Lattice gas on the trillium lattice, with V₁, V₂, V₃, W₁ and W₂

The infinite trillium lattice has sites (2,1,−1), (0,0,0), (−1,2,1), (1,−1,2), repeated with periods (4,0,0), (0,4,0) and (0,0,4), with metric R² = x² + y² + z². Each site has an occupation n = 0 or 1, and H = Σ V nᵢnⱼ + Σ W nᵢnⱼnₖ, counting each pair once, with couplings labelled by symmetry class. W₁ acts on every image of the equilateral triangle (−2,1,−1), (0,0,0), (−1,2,1) (1 per site). W₂ acts on every image of the triangle (2,1,−1), (0,0,0), (−1,2,1) (6 per site).

class | R² | example | pairs per site
1 | 6 | (2,1,−1) to (0,0,0) | 3
2 | 14 | (0,0,0) to (3,2,1) | 6
3 | 16 | (0,0,0) to (4,0,0) | 3

Bound the least energy per site E₀ at each density θ from 0 to 1/3, for (V₁, V₂, V₃, W₁, W₂) = (20, 20, 3, 11, 6).

With spatial averages θ = ⟨n⟩, P = ⟨nᵢnⱼ⟩ and T = ⟨nᵢnⱼnₖ⟩, the energy per site is E = 3V₁P₁ + 6V₂P₂ + 3V₃P₃ + W₁T₁ + 6W₂T₂. An inequality that holds in every state of a small cluster can be averaged over all the cluster's symmetry images. That makes it a linear constraint on these moments in any configuration, periodic or not. Below, a, b, c, … are the values on a cluster's sites, in order, and brackets give the classes of their pairs. Coexisting domains of two structures attain the chord between their points (θ, E). Kanamori's method proves a chord to be E₀ by writing E minus the chord as a sum of nonnegative terms.

For (20, 20, 3, 11, 6), E = 60P₁ + 120P₂ + 9P₃ + 11T₁ + 36T₂. A search of periodic cells suggests these structures, with moments (θ, P₁, P₂, P₃, T₁, T₂):
I: the empty lattice; (0, 0, 0, 0, 0, 0); E = 0
II: particles only where x − y − z ≡ 2 mod 8 (8-site cell, space group R32); (1/8, 0, 0, 0, 0, 0); E = 0
III: particles only where y − z ≡ 0 mod 6 (12-site cell, space group C222₁); (1/6, 0, 0, 1/18, 0, 0); E = 1/2
IV: particles only where x ≡ 2 mod 4 (4-site cell, space group R32); (1/4, 0, 0, 1/4, 0, 0); E = 9/4
V: particles only at (2,1,−9), (2,1,−5), (2,1,−1), (0,0,0), (0,4,0), (−5,−2,1), (−1,−2,1), (3,10,1), (0,0,4), with periods (4,0,4), (0,4,4), (8,8,−8) (24-site cell, space group P3₁21); (3/8, 1/8, 1/24, 1/4, 0, 0); E = 59/4

Chord I–II is exact, as E = 60P₁ + 120P₂ + 9P₃ + 11T₁ + 36T₂ ≥ 0.
On the 10-site cluster a (2,1,−1), b (0,0,0), c (4,0,0), d (4,4,0), e (3,−2,1), f (−1,2,1), g (3,2,1), k (1,−1,2), l (1,3,2), m (2,1,3), add these lines, whose means follow the arrows:
  2d − f − 2(a + b + c + e + g + k + l + m) → −15θ
  4bf + 2(ab + ac + ag + bk + ce + cg + ek + gl + gm + km + lm) + fl → 27P₁
  4(bm + fm) + 2(ae + ak + al + be + bg + bl + ck + cm + dl + em + fk + gk) + ad + af → 34P₂
  2(am + bc + eg + fg + kl) + cd → 11P₃
  2cl − 2dm → 0, in a further class 4, with R² = 22
  2el + cf − 3df → 0, in a further class 5, with R² = 30
  2ef − 2bd → 0, in a further class 6′, with R² = 32
  −2(acg + glm) → −4T₁
  −adg − 2(abf + abg + abk + ace + agl + bek + bfk + bkm + cek + cgm + dgl + ekm + gkm) − 3(bfl + flm) → −33T₂
Over 2¹⁰ states the least sum is −2, so L₁ = 2 − 15θ + 27P₁ + 34P₂ + 11P₃ − 4T₁ − 33T₂ ≥ 0.
Chord II–III is not proved: E − (12θ − 8/5) = (4/5)L₁ + (192/5)P₁ + (464/5)P₂ + (1/5)P₃ + (71/5)T₁ + (312/5)T₂ ≥ 0 falls 1/10 short, at moments (2/15, 0, 0, 0, 0, 0) for which no structure was found.
On the 7-site cluster a (2,1,−1), b (0,0,0), c (4,0,0), d (3,−2,1), e (3,2,1), f (1,−1,2), g (2,1,3) [ab, ac, ae, bf, cd, ce, df, eg, fg in class 1; ad, af, bd, be, bg, cf, cg, dg, ef in 2; ag, bc, de in 3], the integer N = a+b+c+d+e+f+g has ⟨N⟩ = 7θ and ⟨N²⟩ = 7θ + 18P₁ + 18P₂ + 6P₃, so (N−1)(N−2) ≥ 0 gives L₂ = 1 − 7θ + 9P₁ + 9P₂ + 3P₃ ≥ 0.
Chord III–IV is exact, as E − (21θ − 3) = 3L₂ + 33P₁ + 93P₂ + 11T₁ + 36T₂ ≥ 0.
On the sites of L₂, N = a+b+c+d+e+2f+g has ⟨N⟩ = 8θ and ⟨N²⟩ = 10θ + 24P₁ + 24P₂ + 6P₃, so (N−2)(N−3) ≥ 0 gives L₃ = 1 − 5θ + 4P₁ + 4P₂ + P₃ ≥ 0.
On a (2,1,−1), b (0,0,0), c (4,0,0), d (3,−2,1), e (3,2,1), f (1,−1,2), g (2,1,3), add:
  −(a + c + e) − 2(b + d + f + g) → −11θ
  2(bf + df + fg) + ab + cd + eg → 9P₁
  2(bd + bg + dg) + ad + af + be + cf + cg + ef → 12P₂
  ag + bc + de → 3P₃
  ace → T₁
  −(abf + cdf + efg) − 2(bdf + bfg + dfg) → −9T₂
Over 2⁷ states the least sum is −2, so L₄ = 2 − 11θ + 9P₁ + 12P₂ + 3P₃ + T₁ − 9T₂ ≥ 0.
On (4,0,0), (−1,−2,1), (1,3,2) [ac in 4; ab, bc in 5], (a−b+c)(a−b+c−1) ≥ 0 gives θ + P₄ − 2P₅ ≥ 0. On the tetrahedron a (1,3,−2), b (0,0,0), c (4,0,0), d (3,2,1) [cd in 1; ab, ad, bd in 2; bc in 3; ac in 4], N = a+b−c+d has ⟨N⟩ = 2θ and ⟨N²⟩ = 4θ − 2P₁ + 6P₂ − 2P₃ − 2P₄, so N(N−1) ≥ 0 gives θ − P₁ + 3P₂ − P₃ − P₄ ≥ 0. On the tetrahedron a (2,1,−1), b (0,0,0), c (3,−2,1), d (1,3,2) [ab in 1; ac, ad, bc, bd in 2; cd in 5], N = a+b+c+d has ⟨N⟩ = 4θ and ⟨N²⟩ = 4θ + 2P₁ + 8P₂ + 2P₅, so (N−1)(N−2) ≥ 0 gives 1 − 4θ + P₁ + 4P₂ + P₅ ≥ 0. Adding these three with weights 1, 1 and 2 cancels P₄ and P₅ and leaves L₅ = 2 − 6θ + P₁ + 11P₂ − P₃ ≥ 0.
Chord IV–V is not proved: E − (100θ − 313/13) = (153/13)L₃ + (11/13)L₄ + (69/13)L₅ + (57/13)P₂ + (132/13)T₁ + (567/13)T₂ ≥ 0 falls 69/52 short, at moments (4/13, 1/13, 0, 3/13, 0, 0) for which no structure was found.

A linear program at fixed θ also bounds E₀, starting from the range that the one-site moment leaves each term alone (Fréchet's inequalities). The table gives its bound at the θ of II, III and IV as larger clusters are admitted, and the worst gap there, relative to the 659/64 by which IV beats a random arrangement with the same θ, which has E = 803/64.

θ | 1/8 | 1/6 | 1/4 | gap
each term alone (Fréchet) | 0 | 0 | 0 | 22%
plus L on ≤ 4 sites | 0 | 0 | 0 | 22%
plus L on ≤ 7 sites | 0 | 1/2 | 9/4 | 0
plus L on ≤ 10 sites | 0 | 1/2 | 9/4 | 0

The searches whose results were kept took 0.5 s, with candidate clusters and inequalities already listed.